7 repelling beads joined by 10 springs

Classical beads a to g move in a plane. Each of the springs ab, ae, bc, bd, cd, cf, cg, de, df, dg has the energy r²/2, and each of the 21 pairs of beads adds 1/r, r being their distance. Springs can cross. Enclose the lowest energy E₀.

Bounds are rounded outwards (lower ones down, upper ones up), the best c down, and energies in other dimensions up. Unless stated otherwise, gaps come from the printed bounds.

For any w > 0, 1/r ≥ m(w) − wr²/2 with m = (3/2)w^(1/3), and equality at w = 1/r³. Giving each pair a weight w leaves Σ m(w) plus a quadratic form in the positions, with the matrix Ω = L − L(w), where L is the springs' graph Laplacian and L(w) that of the weights. So Ω ⪰ 0 proves E₀ ≥ Σ m(w).

Equal weights. The degrees are 2, 3, 4, 5, 2, 2, 2, and det(λ − L) = λ(λ − 2)(λ⁵ − 18λ⁴ + 121λ³ − 374λ² + 521λ − 252). Its lowest nonzero root, 1.0148, must cover the eigenvalue 7w of L(w), so w = 0.1449 (rounded down) and E₀ ≥ 16.54.

Paths. There are 10, 9, 2 pairs at graph distances D = 1, 2, 3. Try w = c/D³. By Cauchy–Schwarz a pair's r² is at most D times the sum of r² along a shortest path, so it loads each spring there by c/D², shared equally among such paths. The loads, divided by c, are
de: 1 + 4/4 + (2/3)/9 = 2.0741
ab: 1 + 2/4 + (4/3)/9 = 1.6481
bc bd df dg: 1 + 2/4 + (2/3)/9 = 1.5741
ae: 1 + 1/4 + (2/3)/9 = 1.3241
cf cg: 1 + 1/4 + (1/3)/9 = 1.287
cd: 1 + 1/4 = 1.25
Loads up to 1 keep Ω ⪰ 0, so c ≈ 0.4821. The unrounded c gives m ≈ 1.1762, 0.5881, 0.3921 and E₀ ≥ 17.83. Testing Ω directly allows c = 0.6336, for 19.53.

Free weights. E is convex in the Gram matrix of the beads, so its minimum in 6 dimensions is easy to find, and its unrounded distances give the best w, here rounded down.
pairs | D | r | w | m | r in 2D
ab | 1 | 1.228 | 0.54 | 1.2215 | 1.21
ae | 1 | 1.120 | 0.711 | 1.3388 | 1.11
bc | 1 | 1.230 | 0.537 | 1.2192 | 1.20
bd | 1 | 1.152 | 0.653 | 1.3014 | 1.14
cd | 1 | 0.963 | 1.11 | 1.5531 | 0.85
cf cg | 1 | 1.094 | 0.763 | 1.3707 | 0.88–1.28
de | 1 | 1.374 | 0.385 | 1.0912 | 1.39
df dg | 1 | 1.226 | 0.542 | 1.2230 | 1.03–1.57
ac | 2 | 2.385 | 0.0737 | 0.6289 | 2.34
ad | 2 | 1.882 | 0.149 | 0.7952 | 1.91
be | 2 | 1.554 | 0.266 | 0.9647 | 1.51
bf bg | 2 | 1.931 | 0.138 | 0.7751 | 2.07–2.13
ce | 2 | 2.238 | 0.0892 | 0.6702 | 2.14
ef eg | 2 | 2.416 | 0.0709 | 0.6208 | 2.20–2.95
fg | 2 | 1.655 | 0.22 | 0.9055 | 1.38
af ag | 3 | 2.850 | 0.0431 | 0.5259 | 2.92–3.22
Ω has the diagonal 0.44, 0.728, 0.664, 1.619, 0.407, 0.223, 0.223, and exact elimination finds only the positive pivots 0.440, 0.247, 0.05, 0.492, 0.003, 0.002. So E₀ ≥ 20.72. Weights of 14 digits (<0.01 s) give 20.73, and with the best of 150 descents in 2D,
20.73 ≤ E₀ ≤ 21.09.

Relative to the upper bound, the gap is 22% with equal weights, 15% with paths, 7.4% with the best c and 1.7% with free weights. The relaxed optimum spans 3 dimensions (numerically), with Σx² = 7.00, 1.43, 1.37 along its principal axes. The trial has Σx² = 8.32, 2.13. Of the gap, from unrounded values, 9.0% is the quadratic form Ω, and the tangents lose 91.0%, led by the rows of df (32.8%), cf (27.1%) and ef (9.0%). The best energies found in 1D (23.75) and in 3D (20.74) obey the same bound.